Certified correlations of a spin-½ Heisenberg strip with four sites and one heptagon per cell

Each cell n ∈ ℤ has spins aₙ, bₙ, cₙ and dₙ of length ½ (ħ = 1), and

H = Σₙ [0.75 (aₙ·bₙ + bₙ·aₙ₊₁ + aₙ·dₙ + cₙ·aₙ₊₁) + dₙ·cₙ₊₁].

Bound the mean of O = cₙ·dₙ, averaged over n, in every ground state, and then other correlations.

Bounds, including those on probabilities, are rounded outwards (lower ones down, upper ones up). Widths and probabilities come from the printed bounds.

The spectrum of O runs from −0.75 to 0.25. A matrix-product state of bond dimension χ = 48 has energy at most U = −1.5263 per cell. A ground state of H is a trial state for H + tΣₙO, so if that operator's energy is at least L(t), then t⟨O⟩ ≥ L(t) − U.

For t = 1, that operator is the sum of the translates of

K = 0.26 a₁·b₁ + 0.49 a₂·b₂ + 0.75 b₁·a₂ + 0.75 a₁·d₁ + 0.75 c₁·a₂ + d₁·c₂ + c₁·d₁.

The sectors of K begin at −1.907 for total spin ½, −1.904 for 3/2, −0.679 for 5/2 and 1.25 for 7/2. So ⟨O⟩ ≥ (−1.907 + 1.5263)/1 ≥ −0.381.

Averaged over translations, any state's density matrix on the consecutive sites a₁, b₁, c₁, d₁, a₂, b₂, c₂, d₂, a₃, b₃, c₃ (written a₁…c₃) has equal marginals on its first and last seven spins. Minimizing the energy over all such matrices, at round values of t picked with hindsight from the optimization below, gives:

t | L(t) | ⟨O⟩
−1 | −1.600 | ≤ 0.074
−0.5 | −1.562 | ≤ 0.072
−0.2 | −1.5569 | ≤ 0.153
0.2 | −1.5742 | ≥ −0.240
0.5 | −1.610 | ≥ −0.168
1 | −1.724 | ≥ −0.198

With t optimized for each side, and shown rounded, the interval closes as follows. Each row rests on separate certificates, which are not printed. Widths are fractions of the operator's spectral range.

best cluster tried of each length, by L(0) | L(0) | best t (lower, upper) | ⟨O⟩ | width | time
d₁…a₃ | −1.971 | 1.86, −3.8 | −0.435 to 0.227 | 66% | 0.07 s
a₁…c₂ | −1.719 | 1.02, −2.2 | −0.350 to 0.197 | 55% | 0.08 s
a₁…d₂ | −1.668 | 1.013, −1.8 | −0.286 to 0.160 | 45% | 0.1 s
a₁…a₃ | −1.592 | 1.0, −0.996 | −0.266 to 0.092 | 36% | 0.2 s
a₁…b₃ | −1.576 | 0.71, −0.773 | −0.222 to 0.079 | 30% | 0.6 s
a₁…c₃ | −1.562 | 0.548, −0.69 | −0.166 to 0.066 | 23% | 2 s

Without any U, a₁…c₃ allows −0.75 to 0.25; with U = −0.799 (χ = 1), −0.739 to 0.25; with U = −1.12499 (χ = 2), −0.548 to 0.25; with U = −1.438 (χ = 4), −0.285 to 0.154; with U = −1.512 (χ = 8), −0.190 to 0.085.

The same method bounds other means. The last two columns, from the density matrix that gives L(0) and from the trial state, are uncertified.

operator | spectral range | proved on a₁…c₃ | width | at L(0) | trial state
aₙ·bₙ | 1 | −0.653 to −0.079 | 57% | −0.381 | −0.573
bₙ·aₙ₊₁ | 1 | −0.648 to −0.071 | 58% | −0.332 | −0.206
aₙ·dₙ | 1 | −0.412 to −0.060 | 35% | −0.269 | −0.178
cₙ·aₙ₊₁ | 1 | −0.425 to −0.065 | 36% | −0.280 | −0.191
dₙ·cₙ₊₁ | 1 | −0.723 to −0.508 | 22% | −0.615 | −0.666
bₙ·cₙ | 1 | −0.100 to 0.211 | 31% | 0.081 | 0.002
cₙ·dₙ | 1 | −0.166 to 0.066 | 23% | −0.043 | −0.018
aₙ·cₙ | 1 | −0.124 to 0.087 | 21% | −0.012 | −0.0003
bₙ·dₙ | 1 | −0.091 to 0.213 | 30% | 0.097 | 0.129

These averages over n have consequences. The spins dₙ and cₙ₊₁ are entangled for at least some n, as −0.508 < −0.25, the limit for separable states, and form a singlet with mean probability 75.8 to 97.3%. The signs of ⟨bₙ·cₙ⟩, ⟨cₙ·dₙ⟩, ⟨aₙ·cₙ⟩ and ⟨bₙ·dₙ⟩ stay open.